A lower bound worked in full for NaSiH₂ with Si–H1 at 2.2 Å, (3e, 3o)

The model geometry is Cs, with these bond lengths in Å: Na–Si 2.71; each Si–H 1.52. Angles: H1–Si–H2 101°, H1–Si–Na 124°. From there Si–H1 is set to 2.2 Å, the pieces moving rigidly. H is the Coulomb Hamiltonian of 3 electrons in the 3 natural orbitals of a doublet CASSCF/cc-pVDZ solution, with 12 inner orbitals kept full.

Orbitals (main atomic weights):
1: σ(Si–H1); H1 1s 57%, Si 3p 39%
2: Si 3p
3: σ*(Si–H1); Si 3p 48%, H1 1s 42%

With E_pq = Σ_σ a†_pσ a_qσ, and leaving out the constant energy of the nuclei and inner orbitals, H = Σ h_pq E_pq + ½ Σ (pq|rs)(E_pq E_rs − δ_qr E_ps). The integrals below, rounded to whole millihartrees (mEh), define this finite model, whose lower bounds say nothing about the continuum. Those not related to them by permutation symmetry are zero.
h₁₁ = −972, h₂₂ = −701, h₃₃ = −714, h₁₂ = −4, h₁₃ = −50, h₂₃ = −15
(11|11) = 427, (22|22) = 323, (33|33) = 419, (11|22) = 240, (11|33) = 410, (22|33) = 260
(12|12) = 9, (13|13) = 131, (23|23) = 14
(11|12) = 9, (11|13) = 90, (11|23) = 13, (12|13) = 11, (12|22) = −6, (12|23) = −8, (12|33) = 9, (13|22) = −48, (13|23) = 10, (13|33) = 76, (22|23) = −3, (23|33) = 9

Enclose its lowest doublet energy E by a trial state and a certificate short enough to check.

Energy bounds are rounded outwards (lower ones down, upper ones up), and floors on eigenvalues and the certificate's constant are rounded down. Gaps come from the printed energies.

The determinant Φ with occupations |210⟩ has E₀ = 2h₁₁ + h₂₂ + (11|11) + 2(11|22) − (12|12) = −1747. These orthogonal functions have its spin:
E₃₁²Φ/2, with coupling to Φ (13|13) = 131, lies −2h₁₁ + 2h₃₃ − (11|11) + (33|33) − 2(11|22) + 2(22|33) + (12|12) − (23|23) = 543 above it
On Φ and these, H − E₀ has the lower triangle [0; 131, 543]. The coefficients 1, −0.23 give E ≤ −1747 − 31.5353/1.0529 ≤ −1776.95. Full CI, which is numerically exact, gives E ≤ −1778.350, so the correlation energy E₀ − E is 31.350 mEh.

On 3 electrons, H is a sum over pairs of K = (h + h′)/2 + v, where h and h′ act on the pair's two electrons and v is their repulsion. A doublet has on average 1.5 singlet and 1.5 triplet pairs. Each costs at least K's lowest eigenvalue for its spin (the D condition). The normalized pair 11 has 2×(−972)/2 + 427 = −545.0, and 12 has (−972 − 701)/2 + 240 ± 9. Here are K's blocks, as rounded lower triangles, each with a floor on its eigenvalues that was proved by exact elimination.
Singlet 11, 12, 13, 22, 23, 33: [−545.0; 9.9, −587.5; 91.9, 16.5, −302.0; 9.0, −11.3, −11.3, −378.0; 15.6, −81.0, 17.0, −14.8, −433.5; 131.0, 14.1, 72.1, 14.0, 2.1, −295.0] ≥ −627.4
Triplet 12, 13, 23: [−605.5; −5.5, −564.0; 65.0, −3.0, −461.5] ≥ −630.8
So E ≥ −1.5×627.4 − 1.5×630.8 = −1887.3, a gap of 348% of the correlation energy.

Holes give the Q condition. The full shell has the Fock elements F₁₁ = −972 + 427 + 2×240 − 9 + 2×410 − 131 = 615, F₂₂ = −701 + 323 + 2×240 − 9 + 2×260 − 14 = 599, F₃₃ = −714 + 419 + 2×410 − 131 + 2×260 − 14 = 900, F₁₂ = 7, F₁₃ = 28 and F₂₃ = 6, and the energy tr(h + F) = −273. Its 3 holes have −F for h and the same repulsion, and form 1.5 singlet and 1.5 triplet pairs.
Singlet 11, 12, 13, 22, 23, 33: [−188.0; 7.8, −358.0; 107.5, 21.0, −216.5; 9.0, −13.4, −11.3, −276.0; 15.6, −70.0, 15.5, −8.5, −475.5; 131.0, 14.1, 87.7, 14.0, 8.5, −481.0] ≥ −539.5
Triplet 12, 13, 23: [−376.0; −1.0, −478.5; 54.0, −4.5, −503.5] ≥ −523.7
So E ≥ −273 − 1.5×539.5 − 1.5×523.7 = −1867.8, a gap of 285%.

Subtracting squares first does better. Let γ_pq = ⟨E_pq⟩ and Γ_pq,rs = Σ_στ ⟨a†_pσ a†_qτ a_sτ a_rσ⟩ = Γ_qp,sr = Γ_rs,pq in a real state, so that ⟨H⟩ = Σ h_pq γ_pq + ½ Σ (pr|qs) Γ_pq,rs. ‖B‖² is ⟨B†B⟩ summed over any spin components, P†_pq = a†_p↑a†_q↓ + a†_q↑a†_p↓ (one term if p = q), and σ_pq = a†_p σ a_q with Pauli's matrices.
s₁ = ‖P†₁₁ + 0.73P†₁₃ + 0.24P†₃₃ + 0.08P†₁₂‖² = 2.1362 − 1.5393γ₁₁ − 0.0064γ₂₂ − 0.5905γ₃₃ − 0.16γ₁₂ − 1.8104γ₁₃ − 0.1168γ₂₃ + 0.5Γ₁₁,₁₁ + 0.0064Γ₁₂,₁₂ + 0.0064Γ₁₂,₂₁ + 0.5329Γ₁₃,₁₃ + 0.5329Γ₁₃,₃₁ + 0.0288Γ₃₃,₃₃ + 0.16Γ₁₁,₁₂ + 1.46Γ₁₁,₁₃ + 0.24Γ₁₁,₃₃ + 0.1168Γ₁₂,₁₃ + 0.1168Γ₁₂,₃₁ + 0.0384Γ₁₂,₃₃ + 0.3504Γ₁₃,₃₃
s₂ = ‖σ₁₃ − 0.22σ₃₁ + 0.09σ₂₂ − 0.06σ₂₁‖² = 0.156γ₁₁ + 0.0243γ₂₂ + 3γ₃₃ − 0.0324γ₁₂ − 0.0072Γ₁₂,₁₂ − 0.0036Γ₁₂,₂₁ − 2.0968Γ₁₃,₁₃ − 1.0484Γ₁₃,₃₁ − 0.0243Γ₂₂,₂₂ + 0.36Γ₁₁,₂₃ + 1.32Γ₁₁,₃₃ − 0.0528Γ₁₂,₁₃ + 0.0324Γ₁₂,₂₂ − 0.2808Γ₁₂,₂₃ − 0.0264Γ₁₂,₃₁ − 0.1404Γ₁₂,₃₂

In ⟨H⟩ − 151.5s₁ − 50.5s₂, these coefficients change:
constant: −2.1362×151.5 ≥ −323.64
γ₁₁: −972 + 1.5393×151.5 − 0.156×50.5 ≈ −746.67
γ₂₂: −701 + 0.0064×151.5 − 0.0243×50.5 ≈ −701.26
γ₃₃: −714 + 0.5905×151.5 − 3×50.5 ≈ −776.04
γ₁₂: −8 + 0.16×151.5 + 0.0324×50.5 ≈ 17.88
γ₁₃: −100 + 1.8104×151.5 ≈ 174.28
γ₂₃: −30 + 0.1168×151.5 ≈ −12.3
Γ₁₁,₁₁: 213.5 − 0.5×151.5 = 137.75
Γ₁₂,₁₂: 240 − 0.0064×151.5 + 0.0072×50.5 ≈ 239.39
Γ₁₂,₂₁: 9 − 0.0064×151.5 + 0.0036×50.5 ≈ 8.21
Γ₁₃,₁₃: 410 − 0.5329×151.5 + 2.0968×50.5 ≈ 435.15
Γ₁₃,₃₁: 131 − 0.5329×151.5 + 1.0484×50.5 ≈ 103.21
Γ₂₂,₂₂: 161.5 + 0.0243×50.5 ≈ 162.73
Γ₃₃,₃₃: 209.5 − 0.0288×151.5 ≈ 205.14
Γ₁₁,₁₂: 18 − 0.16×151.5 = −6.24
Γ₁₁,₁₃: 180 − 1.46×151.5 = −41.19
Γ₁₁,₂₃: 22 − 0.36×50.5 = 3.82
Γ₁₁,₃₃: 131 − 0.24×151.5 − 1.32×50.5 = 27.98
Γ₁₂,₁₃: 26 − 0.1168×151.5 + 0.0528×50.5 ≈ 10.97
Γ₁₂,₂₂: −12 − 0.0324×50.5 ≈ −13.64
Γ₁₂,₂₃: −16 + 0.2808×50.5 ≈ −1.82
Γ₁₂,₃₁: 22 − 0.1168×151.5 + 0.0264×50.5 ≈ 5.64
Γ₁₂,₃₂: −96 + 0.1404×50.5 ≈ −88.91
Γ₁₂,₃₃: 20 − 0.0384×151.5 ≈ 14.18
Γ₁₃,₃₃: 152 − 0.3504×151.5 ≈ 98.91
Sharing each, unrounded, among its equal moments gives new integrals, and a new K.
Singlet 11, 12, 13, 22, 23, 33: [−471.17; 1.91, −476.36; 32.49, 5.23, −222.99; 9.00, −3.32, −11.31, −375.80; 2.70, −1.80, 23.47, −8.59, −464.65; 27.98, 10.03, 131.56, 14.00, 8.38, −365.77] ≥ −478.55
Triplet 12, 13, 23: [−492.78; −0.41, −429.41; −0.02, 3.47, −492.65] ≥ −492.84
So E ≥ −323.64 − 1.5×478.55 − 1.5×492.84 ≥ −1780.73, a gap of 7.6%, and with the short trial state −1780.73 ≤ E ≤ −1776.95.

What each square buys, with the weights optimized afresh each time:
square | E ≥ with those up to it | E ≥ with all but it
s₁ | −1802.6 | −1887.2
s₂ | −1780.7 | −1802.6

A semidefinite program over all squares of aa, a†a† and a†a (DQG) certifies −1778.777 (a gap of 1.4%, in 0.01 s). Adding T1 and T2′, the sums of two squares of cubic operators whose three-electron terms cancel, gives −1778.351 (exact but for rounding).